A lower bound from overlapping impurity models for a square antiprism in the Hubbard model

The eight sites have one orbital each, and the 16 bonds are 1–2–…–8, 1–3, 1–7, 1–8, 2–4, 2–8, 3–5, 4–6, 5–7 and 6–8. The Hamiltonian is H = −t Σ hᵢⱼ + U Σ nᵢ↑nᵢ↓, where hᵢⱼ = Σσ (c†ᵢσ cⱼσ + h.c.) hops along a bond. Here t = 1 and U = 4, so energies are in units of t.

We bound E₀, the lowest energy of this finite lattice model with eight electrons, by writing H as small impurity models plus free electrons.

Bounds are rounded outwards (lower ones down, upper ones up). Gaps and their percentages come from the printed numbers.

The one-electron levels are −4, −1.414 (twice), 0, 1.414 (twice) and 2 (twice), so eight free electrons close a shell below a gap of 1.414. The best determinant found, which breaks spin symmetry with |n↑ − n↓| up to 0.23, gives −5.660 and a Lanczos vector of spin 0 over 4900 determinants gives E₀ ≤ −7.123. The difference, 1.463, serves as the correlation energy.

Let P be the spin-summed density matrix of free electrons at a temperature τ. For τ = 1, the best of seven tried for single sites, the chemical potential is 0.25 and the occupations, each rounded from its full value, are 1.97, 1.68 (×2), 1.12, 0.48 (×2) and 0.30 (×2). In P, site i is tied to just one other orbital, its bath fᵢ ∝ Σ Pᵢⱼcⱼ over j ≠ i. Since 4n↑n↓ = 2(n − 1)² + 2(n − 1), we take from H, for each site, the two-orbital piece 2(nᵢ − 1)² − vΣσ(c†ᵢσfᵢσ + h.c.) + a(nᵢ − 1) + b(Σσ f†ᵢσfᵢσ − 1), with fᵢ normalized. What remains has no interaction, and the lowest energies of all the parts add up to a lower bound, although the fᵢ overlap. A piece's lowest energy is taken over all electron numbers. Below, fᵢ is row i of 100P, rounded and without its smallest entries, for the first of the equivalent sites; v, a and b are tuned; and the slack is the piece's mean in the symmetry-averaged trial state less its bound.

sites | fᵢ ∝ | v | a | b | energy ≥ | slack
1, 2, 3, 4, 5, 6, 7, 8 | 32c₂ + 32c₈ + 31c₃ + 31c₇ − 11c₄ − 11c₆ − 8c₅ | 0.7 | −0.46 | −0.5 | −0.7206 | 0.139

The 8 pieces add up to at least −5.7648. H's one-body matrix less theirs has eigenvalues e = −0.407, 0.734, 1.070 (twice), 1.073 (twice) and 1.534 (twice), and the remainder is Σ e(n − 1) over those orbitals. With 8 electrons Σ e(n − 1) is at least −2.748, so E₀ ≥ −2.748 − 5.7648 = −8.5128. The 8 pieces' slacks add up to 1.112, which is 80% of the 1.3898 between this and the upper bound. The pieces take so much hopping that the gap at the Fermi level shrinks from 1.414 to almost nothing in the remainder.

With P unrounded, τ sets how far the baths reach. A piece can also be a bond with its baths (orthogonalized to it and each other), any one-body terms and tuned shares of U. Each bound is found and verified in about 0.06 s for sites and 0.2 s for bonds, and gaps are shares of the correlation energy.

τ | neighbours' share of Σ Pᵢⱼ², i ≠ j | E₀ ≥ from 8 sites | gap | E₀ ≥ from 16 bonds | gap
0.1 | 75% | −9.795 | 183% | −8.016 | 61%
0.2 | 76% | −9.674 | 174% | −8.007 | 60%
0.3 | 79% | −9.377 | 154% | −7.989 | 59%
0.5 | 84% | −8.694 | 107% | −7.936 | 56%
0.7 | 88% | −8.527 | 96% | −7.863 | 51%
1 | 93% | −8.488 | 93% | −7.764 | 44%
2 | 99% | −8.544 | 97% | −7.917 | 54%

At τ = 1, the 32 connected triples with their baths (up to six orbitals, 11 s) give E₀ ≥ −7.519, a gap of 27%. Without baths, the bounds and gaps are −13.657 (447%) for sites, −12.586 (373%) for bonds, −10.476 (229%) for triples and −8.822 (116%) for connected sets of four. At best, −7.519 ≤ E₀ ≤ −7.123. At other U, the best of those temperatures give:

U | best determinant | E₀ ≤ | τ | E₀ ≥ from sites | gap | τ | E₀ ≥ from bonds | gap
0.5 | −12.6568 | −12.6810 | 0.3 | −12.7375 | 233% | 0.1 | −12.6980 | 70%
1 | −11.656 | −11.752 | 0.5 | −11.910 | 165% | 0.2 | −11.819 | 70%
2 | −9.656 | −10.032 | 0.5 | −10.505 | 126% | 1 | −10.245 | 57%
8 | −2.873 | −3.651 | 2 | −5.933 | 293% | 2 | −4.982 | 171%